The mixture A₂₀B₄ in a one-dimensional trap, with contact forces

20 bosons A of mass 1 and four bosons B of mass 2 move in ℝ, each with p²/2m + ½mx² (ħ = ω = 1). A pair at distance r has V = −0.1δ(r) for AA, V = 0.2δ(r) for AB and V = 0.05δ(r) for BB. E is the ground-state energy.

Bounds, including those on the pairs' levels, are rounded outwards (lower ones down, upper ones up). The gap and percentages come from the printed numbers.

The total mass is 20 + 8 = 28. Post's identity makes H − 1/2 a sum of pair terms ½wp² + ½kr² + V, with k = mm′/28 and w = (m + m′)²/(28mm′). For gδ(r) the lowest level is η√(wk), where 2Γ(¾ − η/2)/Γ(¼ − η/2) = −γ and γ = g/(w³k)^¼.
pair | number | k | w | √(wk) | γ | η | level ≥
AA | 190 | 1/28 | 1/7 | 0.07143 | −0.9899 | −0.3306 | −0.0237
AB | 80 | 1/14 | 9/56 | 0.10714 | 1.52413 | 1.00836 | 0.1080
BB | 6 | 1/7 | 1/7 | 0.1429 | 0.3500 | 0.6727 | 0.0961
So E ≥ 0.5 − 190 × 0.0237 + 80 × 0.1080 + 6 × 0.0961 = 5.2136.

The internal kinetic energy of A₂₀ and B₄ can be reshared, since any normalized mix of pᵢ − P/N, pⱼ − P′/N′ and two species' relative momentum is conjugate to r, with P and P′ their total momenta. A share s from N bosons of total mass M gives like pairs w = 4s/M, and n unlike pairs √w = Σ√(s(N − 1)²/Mn) + √((M + M′)²/28MM′n). A gives 0.88 (was 5/7) to AA and 0.12 (was 2/7) to AB; B gives 0.86 (was 5/7) to AB and 0.14 (was 2/7) to BB (30 ms to optimize).
pair | w, rounded down | √(wk) | γ | η | level ≥
AA | 0.88 × 1/5 ≥ 0.17600 | 0.07928 | −0.84655 | −0.1707 | −0.0136
AB | [√(0.12 × 361/1600) + √(0.86 × 9/640) + √(7/3200)]² ≥ 0.10322 | 0.08587 | 2.124 | 1.1003 | 0.0944
BB | 0.14 × 1/2 ≥ 0.070000 | 0.1000 | 0.5976 | 0.7695 | 0.0769
Now E ≥ 0.5 − 190 × 0.0136 + 80 × 0.0944 + 6 × 0.0769 = 5.9294.

From above take exp(−½Σar²), with a = 0.07 for AA, 0.015 for AB and 0.19 for BB. A pair has ⟨r²⟩ = (1/2)R and ⟨δ⟩ = 1/√(πR), where R is its resistance in a network of conductances a. Modes within A have stiffness 20 × 0.07 + 4 × 0.015 = 1.46 and within B have stiffness 20 × 0.015 + 4 × 0.19 = 1.06. Energies are rounded up.
pair | R | (1/4)a(1/m + 1/m′) | (1/4)kR | ⟨V⟩ | all such pairs
AA | 2/1.46 ≈ 1.370 | 0.0350 | 0.0123 | −0.0482 | −0.1710
AB | (19/20)/1.46 + (3/4)/1.06 + 1/1.200 ≈ 2.192 | 0.0057 | 0.0392 | 0.0763 | 9.6960
BB | 2/1.06 ≈ 1.887 | 0.0475 | 0.0674 | 0.0206 | 0.8130
With the centre of mass, E ≤ 10.8380.

So 5.9294 ≤ E ≤ 10.8380. The gap 4.9086 is 32% of the trial state's Σ|⟨V⟩| = 15.4, and resharing closed 13% of Post's. Gaussians of the unrounded widths overshoot the reshared levels by totals of 1.8658 for AA, 2.6300 for AB and 0.1222 for BB, leaving 0.2906 for the trial state's extra kinetic energy and rounding. Attraction wins, as E is below the free 12.

Changing only AB gives:
V for AB | A's share to AB | Post | reshared | upper
−0.2δ(r) | 0.375 | −12.611 | −11.622 | −6.218
0.1δ(r) | 0.08 | 3.637 | 4.685 | 7.523
0.4δ(r) | 0.17 | 6.789 | 7.189 | 16.194